Euler–Rayleigh sums for a finite-range well in three dimensions

(a) A particle in three dimensions has H = p² − λv, with ħ = 1, v = (1 − r)(1 + 4r) for r < 1 and v = 0 beyond. Enclose the coupling λ₁ above which it has a negative level with angular momentum ℓ = 1. Also bound the next such coupling λ₂ with the same symmetry.
(b) As in (a), with ℓ = 2.

Bounds are rounded outwards (lower ones down, upper ones up). Gaps and percentages come from the rounded numbers as printed.

(a) Writing ψ = rYf(r), with Y a spherical harmonic, makes f a radial function in 5 dimensions, with ∇²f = f″ + 4f′/r and weight r⁴. At zero energy f ∝ 1/r³ outside, so f′(1) = −3f(1). The regular solution of −∇²f = λvf is Σ(−λ)ᵏfₖ, with f₀ = 1, and each rⁿ in vfₖ puts rⁿ⁺²/((n + 2)(n + 5)) into fₖ₊₁. With cₖ = fₖ(1) + fₖ′(1)/3, Σ(−λ)ᵏcₖ is entire of order ½ and equals Π(1 − λ/λⱼ). Newton's identities give sₖ = Σλⱼ⁻ᵏ, and sₖ^(−1/k) < λ₁ < sₖ₋₁/sₖ.

Order 1:
  f₁ = r²/10 + r³/6 − r⁴/7
  c₁ = 1/6 + 1/3 − 1/3 = 1/6
  s₁ = c₁ = 1/6
so λ₁ ≥ 6.

Order 2:
  f₂ = r⁴/280 + 7r⁵/600 − r⁶/1260 − 23r⁷/1470 + r⁸/154
  c₂ = 1/120 + 7/225 − 1/420 − 23/441 + 1/42 = 769/88200
  s₂ = c₁s₁ − 2c₂ = 1/36 − 769/44100 = 38/3675
so λ₁ ≥ 9.83 and λ₁ ≤ 16.12.

Order 3:
  f₃ = r⁶/15120 + 47r⁷/147000 + 251r⁸/1108800 − 317r⁹/529200 − 452r¹⁰/1576575 + 1327r¹¹/2490180 − r¹²/6930
  c₃ = 1/5040 + 47/44100 + 251/302400 − 317/132300 − 452/363825 + 1327/533610 − 1/1386 = 56633/256132800
  s₃ = c₁s₂ − c₂s₁ + 3c₃ = 19/11025 − 769/529200 + 56633/85377600 = 239111/256132800
so λ₁ ≥ 10.231 and λ₁ ≤ 11.077.

So 10.231 ≤ λ₁ ≤ 11.077, a gap of 8.2% of λ₁ itself. Numerically (uncertified) λ₁ ≈ 10.3080. On the same scale the lower bounds 6.000, 9.830 and 10.231 miss it by 42%, 4.6% and 0.75%, and the upper bounds 16.120 and 11.077 by 56% and 7.5%.

Removing the first term from s₂, which works best, gives λ₂ ≥ (38/3675 − 1/11.077²)^(−1/2) ≥ 21.3, against about 37.9 (uncertified).

(b) Writing ψ = r²Yf(r), with Y a spherical harmonic, makes f a radial function in 7 dimensions, with ∇²f = f″ + 6f′/r and weight r⁶. At zero energy f ∝ 1/r⁵ outside, so f′(1) = −5f(1). The regular solution of −∇²f = λvf is Σ(−λ)ᵏfₖ, with f₀ = 1, and each rⁿ in vfₖ puts rⁿ⁺²/((n + 2)(n + 7)) into fₖ₊₁. With cₖ = fₖ(1) + fₖ′(1)/5, Σ(−λ)ᵏcₖ is entire of order ½ and equals Π(1 − λ/λⱼ).

Order 1:
  f₁ = r²/14 + r³/8 − r⁴/9
  c₁ = 1/10 + 1/5 − 1/5 = 1/10
  s₁ = c₁ = 1/10
so λ₁ ≥ 10.

Order 2:
  f₂ = r⁴/504 + 19r⁵/2800 − r⁶/3024 − 5r⁷/504 + r⁸/234
  c₂ = 1/280 + 19/1400 − 11/15120 − 1/42 + 1/90 = 281/75600
  s₂ = c₁s₁ − 2c₂ = 1/100 − 281/37800 = 97/37800
so λ₁ ≥ 19.7 and λ₁ ≤ 39.

Order 3:
  f₃ = r⁶/33264 + 107r⁷/705600 + 457r⁸/3931200 − 137r⁹/453600 − 19r¹⁰/117936 + 43r¹¹/144144 − r¹²/11934
  c₃ = 1/15120 + 107/294000 + 457/1512000 − 137/162000 − 19/39312 + 43/45045 − 1/3510 = 25511/349272000
  s₃ = c₁s₂ − c₂s₁ + 3c₃ = 97/378000 − 281/756000 + 25511/116424000 = 12113/116424000
so λ₁ ≥ 21.26 and λ₁ ≤ 24.67.

So 21.26 ≤ λ₁ ≤ 24.67, a gap of 16% of λ₁ itself. Numerically (uncertified) λ₁ ≈ 21.699. On the same scale the lower bounds 10.00, 19.70 and 21.26 miss it by 54%, 9.2% and 2.0%, and the upper bounds 39.00 and 24.67 by 80% and 14%.

Removing the first term from s₂, which works best, gives λ₂ ≥ (97/37800 − 1/24.67²)^(−1/2) ≥ 32.9, against about 57.7 (uncertified).